Anticommuting sets for eight Pauli strings on five qubits

Each site has a spin ½ with Pauli matrices X, Y, Z, and a string is a product of these. Enclose the lowest eigenvalue E₀ of
  (a) H = 2X₃ − 2X₅ + X₁Y₂ − Z₁X₃ + 2Z₁X₅ − 2X₂Z₄ − 2Y₃X₄ + X₃Z₄Z₅
  (b) H = 2X₃ + 2X₅ + X₁Y₂ + 3Z₁X₃ − Z₁X₅ − X₂Z₄ + 3Y₃X₄ − 3X₃Z₄Z₅
  (c) H = −X₃ + X₅ − X₁Y₂ − Z₁X₃ + Z₁X₅ + X₂Z₄ − Y₃X₄ − X₃Z₄Z₅

Bounds are rounded outwards (lower ones down, upper ones up). Percentages come from the rounded numbers as printed.

(a) Giving each term its own lowest eigenvalue, E₀ ≥ −13. These terms anticommute:
  X₃ with Y₃X₄
  X₅ with X₃Z₄Z₅
  X₁Y₂ with Z₁X₃, Z₁X₅, X₂Z₄
  Z₁X₃ with Y₃X₄
  Z₁X₅ with X₃Z₄Z₅
  X₂Z₄ with Y₃X₄
A sum Σ aP of mutually anticommuting strings squares to Σ a², so it is at least −√(Σ a²). Splitting the terms into such groups,
  X₁Y₂ − 2X₂Z₄ ≥ −√(1 + 4) = −√5
  2X₃ − 2Y₃X₄ ≥ −√(4 + 4) = −2√2
  2Z₁X₅ + X₃Z₄Z₅ ≥ −√(4 + 1) = −√5
  −Z₁X₃ − 2X₅ ≥ −3 (term by term)
and E₀ ≥ −3 − 2√2 − 2√5 ≥ −10.3006.

Putting a = ⟨P⟩ gives Σ⟨P⟩² ≤ 1 on any such set. These inequalities can be added with weights, even where the sets overlap. The weighted sets
  1 × {X₁Y₂, Z₁X₃}
  4 × {X₃, Y₃X₄}
  1 × {Z₁X₃, Y₃X₄}
  4 × {X₂Z₄, Y₃X₄}
  3 × {X₁Y₂, Z₁X₅}
  4 × {X₅, X₃Z₄Z₅}
  1 × {Z₁X₅, X₃Z₄Z₅}
add up to 4⟨X₃⟩² + 4⟨X₅⟩² + 4⟨X₁Y₂⟩² + 2⟨Z₁X₃⟩² + 4⟨Z₁X₅⟩² + 4⟨X₂Z₄⟩² + 9⟨Y₃X₄⟩² + 5⟨X₃Z₄Z₅⟩² ≤ 18. By Cauchy–Schwarz, with each squared coupling divided by its coefficient in that sum,
  ⟨H⟩² ≤ 18·(4/4 + 4/4 + 1/4 + 1/2 + 4/4 + 4/4 + 4/9 + 1/5) = 971/10,
so E₀ ≥ −9.8540.

For an upper bound, start from the uniform mixture with Z₁ = X₃ = −1, X₂Z₄ = X₅ = 1. With c = cos θ and s = sin θ, U = exp(iθG/2) has U†PU = cP + i·sPG if P anticommutes with G. Apply U in turn for
  G = Z₃X₄, c₁ = 12/13, s₁ = 5/13
  G = X₃Z₄Y₅, c₂ = 24/25, s₂ = −7/25
  G = Y₁Y₂X₅, c₃ = 40/41, s₃ = −9/41
Only products of the fixed strings have nonzero means in the starting state, so ⟨X₃⟩ = −c₁ = −12/13, ⟨X₅⟩ = c₂ = 24/25, ⟨X₁Y₂⟩ = c₂s₃ = −216/1025, ⟨Z₁X₃⟩ = ⟨X₂Z₄⟩ = c₁c₃ = 480/533, ⟨Z₁X₅⟩ = −c₂c₃ = −192/205, ⟨Y₃X₄⟩ = s₁ = 5/13, ⟨X₃Z₄Z₅⟩ = s₂c₃ = −56/205. This gives ⟨H⟩ = 2·(−12/13) − 2·(24/25) − 216/1025 − 480/533 + 2·(−192/205) − 2·(480/533) − 2·(5/13) − 56/205 = −9834/1025 ≤ −9.5941.

Hence −9.8540 ≤ E₀ ≤ −9.5941, a gap of 2.7% of the trial energy's depth below the spectrum's mean (at 0). Numerically (uncertified) E₀ ≈ −9.6206, so the lower bound has 90% of the slack.

(b) Term by term, E₀ ≥ −16. Grouping the terms,
  X₁Y₂ − X₂Z₄ ≥ −√(1 + 1) = −√2
  3Z₁X₃ + 3Y₃X₄ ≥ −√(9 + 9) = −3√2
  2X₅ − 3X₃Z₄Z₅ ≥ −√(4 + 9) = −√13
  2X₃ − Z₁X₅ ≥ −3 (term by term)
and E₀ ≥ −3 − 4√2 − √13 ≥ −12.2625.

The weighted sets
  3 × {X₁Y₂, Z₁X₃}
  4 × {X₃, Y₃X₄}
  3 × {Z₁X₃, Y₃X₄}
  2 × {X₂Z₄, Y₃X₄}
  5 × {X₅, X₃Z₄Z₅}
  2 × {Z₁X₅, X₃Z₄Z₅}
add up to 4⟨X₃⟩² + 5⟨X₅⟩² + 3⟨X₁Y₂⟩² + 6⟨Z₁X₃⟩² + 2⟨Z₁X₅⟩² + 2⟨X₂Z₄⟩² + 9⟨Y₃X₄⟩² + 7⟨X₃Z₄Z₅⟩² ≤ 19. By Cauchy–Schwarz,
  ⟨H⟩² ≤ 19·(4/4 + 4/5 + 1/3 + 9/6 + 1/2 + 1/2 + 9/9 + 9/7) = 27607/210,
so E₀ ≥ −11.4657.

For an upper bound, take these blocks side by side (unnormalized, with Z = 1 on ↑):
  6|↑↑⟩ + 6|↑↓⟩ + i|↓↑⟩ − i|↓↓⟩ on sites 1 and 2, with ⟨Z₁⟩ = ⟨X₂⟩ = 35/37, ⟨X₁Y₂⟩ = −12/37
  4|↑↑⟩ − i|↑↓⟩ − 4|↓↑⟩ − i|↓↓⟩ on sites 3 and 4, with ⟨X₃⟩ = −15/17, ⟨Z₄⟩ = 15/17, ⟨X₃Z₄⟩ = −1, ⟨Y₃X₄⟩ = −8/17
  |↑⟩ − 5|↓⟩ on site 5, with ⟨X₅⟩ = −5/13, ⟨Z₅⟩ = −12/13
A term's mean is the product of its parts' means in the blocks. This gives ⟨H⟩ = 2·(−15/17) + 2·(−5/13) − 12/37 + 3·(35/37)·(−15/17) − (35/37)·(−5/13) − (35/37)·(15/17) + 3·(−8/17) − 3·(−1)·(−12/13) ≤ −10.0140.

Hence −11.4657 ≤ E₀ ≤ −10.0140, a gap of 14% of the trial energy's depth below the spectrum's mean (at 0). Numerically E₀ ≈ −10.1156, so the lower bound has 93% of the slack.

(c) Term by term, E₀ ≥ −8. Grouping the terms,
  −X₁Y₂ − Z₁X₃ ≥ −√(1 + 1) = −√2
  −Y₃X₄ + X₂Z₄ ≥ −√(1 + 1) = −√2
  Z₁X₅ − X₃Z₄Z₅ ≥ −√(1 + 1) = −√2
  −X₃ + X₅ ≥ −2 (term by term)
and E₀ ≥ −2 − 3√2 ≥ −6.2427.

The weighted sets
  3 × {X₁Y₂, Z₁X₃}
  3 × {X₃, Y₃X₄}
  1 × {X₁Y₂, X₂Z₄}
  2 × {X₂Z₄, Y₃X₄}
  1 × {X₁Y₂, Z₁X₅}
  3 × {X₅, X₃Z₄Z₅}
  2 × {Z₁X₅, X₃Z₄Z₅}
add up to 3⟨X₃⟩² + 3⟨X₅⟩² + 5⟨X₁Y₂⟩² + 3⟨Z₁X₃⟩² + 3⟨Z₁X₅⟩² + 3⟨X₂Z₄⟩² + 5⟨Y₃X₄⟩² + 5⟨X₃Z₄Z₅⟩² ≤ 15. By Cauchy–Schwarz,
  ⟨H⟩² ≤ 15·(1/3 + 1/3 + 1/5 + 1/3 + 1/3 + 1/3 + 1/5 + 1/5) = 34,
so E₀ ≥ −√34 ≥ −5.8310.

For an upper bound, take these blocks side by side:
  6|↑↑⟩ + 6|↑↓⟩ − i|↓↑⟩ + i|↓↓⟩ on sites 1 and 2, with ⟨Z₁⟩ = ⟨X₂⟩ = 35/37, ⟨X₁Y₂⟩ = 12/37
  −i|↑↑⟩ + 6|↑↓⟩ + i|↓↑⟩ + 6|↓↓⟩ on sites 3 and 4, with ⟨X₃⟩ = 35/37, ⟨Z₄⟩ = −35/37, ⟨X₃Z₄⟩ = −1, ⟨Y₃X₄⟩ = 12/37
  3|↑⟩ − 5|↓⟩ on site 5, with ⟨X₅⟩ = −15/17, ⟨Z₅⟩ = −8/17
This gives ⟨H⟩ = −35/37 − 15/17 − 12/37 − (35/37)·(35/37) + (35/37)·(−15/17) + (35/37)·(−35/37) − 12/37 − (−1)·(−8/17) ≤ −5.5718.

Hence −5.8310 ≤ E₀ ≤ −5.5718, a gap of 4.7% of the trial energy's depth below the spectrum's mean (at 0). Numerically E₀ ≈ −5.5890, so the lower bound has 93% of the slack.